Contact forces on a line: energy bounds for AAB, AAC and AABC with masses 4 : 1 : 1

Particles on a continuous line, at zero total momentum, have H = Σpᵢ²/2mᵢ − Σgᵢⱼ δ(xᵢ − xⱼ), with ħ = 1, masses m_A = 4, m_B = 1 and m_C = 1, and couplings g_AA = 1, g_AB = 2, g_AC = 3 and g_BC = 2. Like particles are bosons. Bound the bottom E of the spectrum of AAB, AAC and AABC, and test its stability.

Bounds given as decimals are rounded outwards (lower ones down, upper ones up), and decimal values of ε down. Percentages come from the printed numbers.

Pairs. If the kinetic energy is shared out as Σaᵢⱼpᵢⱼ², with pᵢⱼ conjugate to xᵢ − xⱼ, each attractive pair contributes at least −g²/4a. With μ the reduced mass, the naive a = 1/[2μ(N − 1)], for N particles, drops the pairs' overall motion, and Hall and Post's a = (mᵢ + mⱼ)/(2μΣm) does not. Their optimized version also mixes spectators' momenta into each pᵢⱼ (particles are numbered alphabetically). Percentages are gaps to the best upper bound, relative to its size.
For AAB, the attractive pairs AA and AB get a = (1/8, 5/16) and E ≥ −2 + 2 × (−16/5) = −42/5 (46%), or a = (2/9, 25/72) and E ≥ −9/8 + 2 × (−72/25) ≥ −6.885 (20%). With p₁₂ = (p₁ − p₂)/2 and p₁₃ = (p₁ − p₃)/2 + (1/6)p₂, the shares can be a = (0.1600, 0.4050), rounded down, and E ≥ −6.501 (13%).
For AAC, the attractive pairs AA and AC get a = (1/8, 5/16) and E ≥ −2 + 2 × (−36/5) = −82/5 (49%), or a = (2/9, 25/72) and E ≥ −9/8 + 2 × (−162/25) ≥ −14.09 (28%). With p₁₂ = (p₁ − p₂)/2 and p₁₃ = (p₁ − p₃)/2 + (1/8)p₂, the shares can be a = (0.1301, 0.4260), rounded down, and E ≥ −12.49 (13%).
For AABC, the attractive pairs AA, AB, AC and BC get a = (1/12, 5/24, 5/24, 1/3) and E ≥ −3 + 2 × (−24/5) + 2 × (−54/5) − 3 = −186/5 (82%), or a = (1/5, 5/16, 5/16, 1/5) and E ≥ −5/4 + 2 × (−16/5) + 2 × (−36/5) − 5 = −541/20 (32%). With p₁₂ = (p₁ − p₂)/2, p₁₃ = (p₁ − p₃)/2 + (2/9)p₂ + (1/4)p₄, p₁₄ = (p₁ − p₄)/2 + (1/7)p₂ + (5/28)p₃ and p₃₄ = (p₃ − p₄)/2 − (2/23)(p₁ + p₂), the shares can be a = (0.1105, 0.2922, 0.3696, 0.3307), rounded down, and E ≥ −24.31 (19%).

Orderings. Cut space into the orderings of the particles, and split each contact's g into shares y and y′ for the two orderings that meet there. In one ordering, give the particles numbers u that step up by y from left to right. Completing the squares |∂ᵢΨ + 2mᵢuᵢΨ|², with Σmu shifted to 0, absorbs those shares and leaves the energy ε = −2[Σmu² − (Σmu)²/Σm], so E ≥ min ε. One choice is y = g/2. Another is Barta's, 2mᵢuᵢ = −∂ᵢ ln ψ for ψ = exp(−Σκᵢⱼ|xᵢ − xⱼ|) with κ = μg, and then ε is ψ's local energy. Mirror images are counted together.
For AAB, κ = 2 (AA) and 8/5 (AB).
ordering | ε for y = g/2 | 2mu from ψ | its ε
AAB | −34/9 | −18/5, 2/5, 16/5 | −169/25
ABA | −16 | −18/5, 0, 18/5 | −81/25
Halving is limited by ABA, where u = (0, 1, 2) and E ≥ −2[17 − 9²/9] = −16 (178%). Barta's choice is limited by AAB, and gives E ≥ −169/25 (18%).
For AAC, κ = 2 (AA) and 12/5 (AC).
ordering | ε for y = g/2 | 2mu from ψ | its ε
AAC | −58/9 | −22/5, −2/5, 24/5 | −349/25
ACA | −36 | −22/5, 0, 22/5 | −121/25
Halving is limited by ACA, where u = (0, 3/2, 3) and E ≥ −2[153/4 − (27/2)²/9] = −36 (226%). Barta's choice is limited by AAC, and gives E ≥ −349/25 (26%).
For AABC, κ = 2 (AA), 8/5 (AB), 12/5 (AC) and 1 (BC).
ordering | ε for y = g/2 | 2mu from ψ | its ε
AABC | −59/5 | −6, −2, 11/5, 29/5 | −606/25
AACB | −91/5 | −6, −2, 19/5, 21/5 | −526/25
ABAC | −109/4 | −6, −1, 6/5, 29/5 | −22
ABCA | −251/5 | −6, −1, 1, 6 | −10
ACAB | −189/4 | −6, −1, 14/5, 21/5 | −74/5
BAAC | −51/5 | −21/5, −14/5, 6/5, 29/5 | −134/5
Halving is limited by ABCA, where u = (0, 1, 2, 7/2) and E ≥ −2[54 − 17²/10] = −251/5 (146%). Barta's choice is limited by BAAC, and gives E ≥ −134/5 (31%).

Best shares. Maximizing min ε, with y + y′ ≥ g at each contact, is a convex problem, whose solution is rounded here. The last column compares its multipliers with the orderings' probabilities in the best one-term trial state, each rounded so that they add up to 1. For AAB:
ordering | y | ε | probability
AAB | 0.5, 1.4 | −5.840 | 0.767 / 0.722
ABA | 0.6, 0.6 | −5.760 | 0.233 / 0.278
So E ≥ −5.840, and with six decimals in y, E ≥ −5.822 (1.3%, 0.05 s).
For AAC:
ordering | y | ε | probability
AAC | 0.5, 2.16 | −11.33 | 0.759 / 0.694
ACA | 0.84, 0.84 | −11.29 | 0.241 / 0.306
So E ≥ −11.33, and with six decimals in y, E ≥ −11.32 (2.5%, 0.01 s).
For AABC:
ordering | y | ε | probability
AABC | 0.5, 1.25, 1.62 | −20.70 | 0.153 / 0.140
AACB | 0.5, 2.03, 0.38 | −20.67 | 0.187 / 0.181
ABAC | 0.46, 0.75, 2.24 | −20.63 | 0.144 / 0.143
ABCA | 0.46, 1, 0.76 | −20.79 | 0.081 / 0.112
ACAB | 0.66, 0.97, 1.54 | −20.80 | 0.165 / 0.186
BAAC | 1.54, 0.5, 2.34 | −20.70 | 0.270 / 0.238
So E ≥ −20.80, and with six decimals in y, E ≥ −20.71 (1.4%, 0.03 s).

Upper bounds. The state exp(−Σ c × gap between neighbours) is continuous if each rate c depends only on the two groups that the gap separates, and an ordering then has weight Π1/c, as does its mirror image.
For AAB, ψ has c = 18/5 (A|AB) and 16/5 (B|AA), and the weighted mean of its ε gives E ≤ −369/65. Rates (3.9, 3) give −5.730, and a sum of six such terms gives −5.749 (0.2 s).
For AAC, ψ has c = 22/5 (A|AC) and 24/5 (C|AA), and the weighted mean of its ε gives E ≤ −913/85. Rates (5, 4.4) give −10.97, and a sum of six such terms gives −11.04 (0.3 s).
For AABC, ψ has c = 6 (A|ABC), 21/5 (B|AAC), 29/5 (C|AAB), 8 (AA|BC) and 7 (AB|AC), and the weighted mean of its ε gives E ≤ −19.97. Rates (6.8, 4.1, 5.3, 7.8, 7.6) give −20.32, and a sum of six such terms gives −20.43 (3.0 s).

Result. The same method bounds the fragments, whose energies are the break-up thresholds. For AAB, −5.822 ≤ E ≤ −5.749. The thresholds obey E(AB) ≥ −8/5 and E(AA) ≥ −1, so AAB is stable by at least 4.1. For AAC, −11.32 ≤ E ≤ −11.04. The thresholds obey E(AC) ≥ −18/5 and E(AA) ≥ −1, so AAC is stable by at least 7.4. For AABC, −20.71 ≤ E ≤ −20.43. The thresholds obey E(AAC) ≥ −11.32, E(ABC) ≥ −7.98, E(AAB) ≥ −5.83 and E(AC) + E(AB) ≥ −5.20, and the rest are no lower than the last, so AABC is stable by at least 9.1.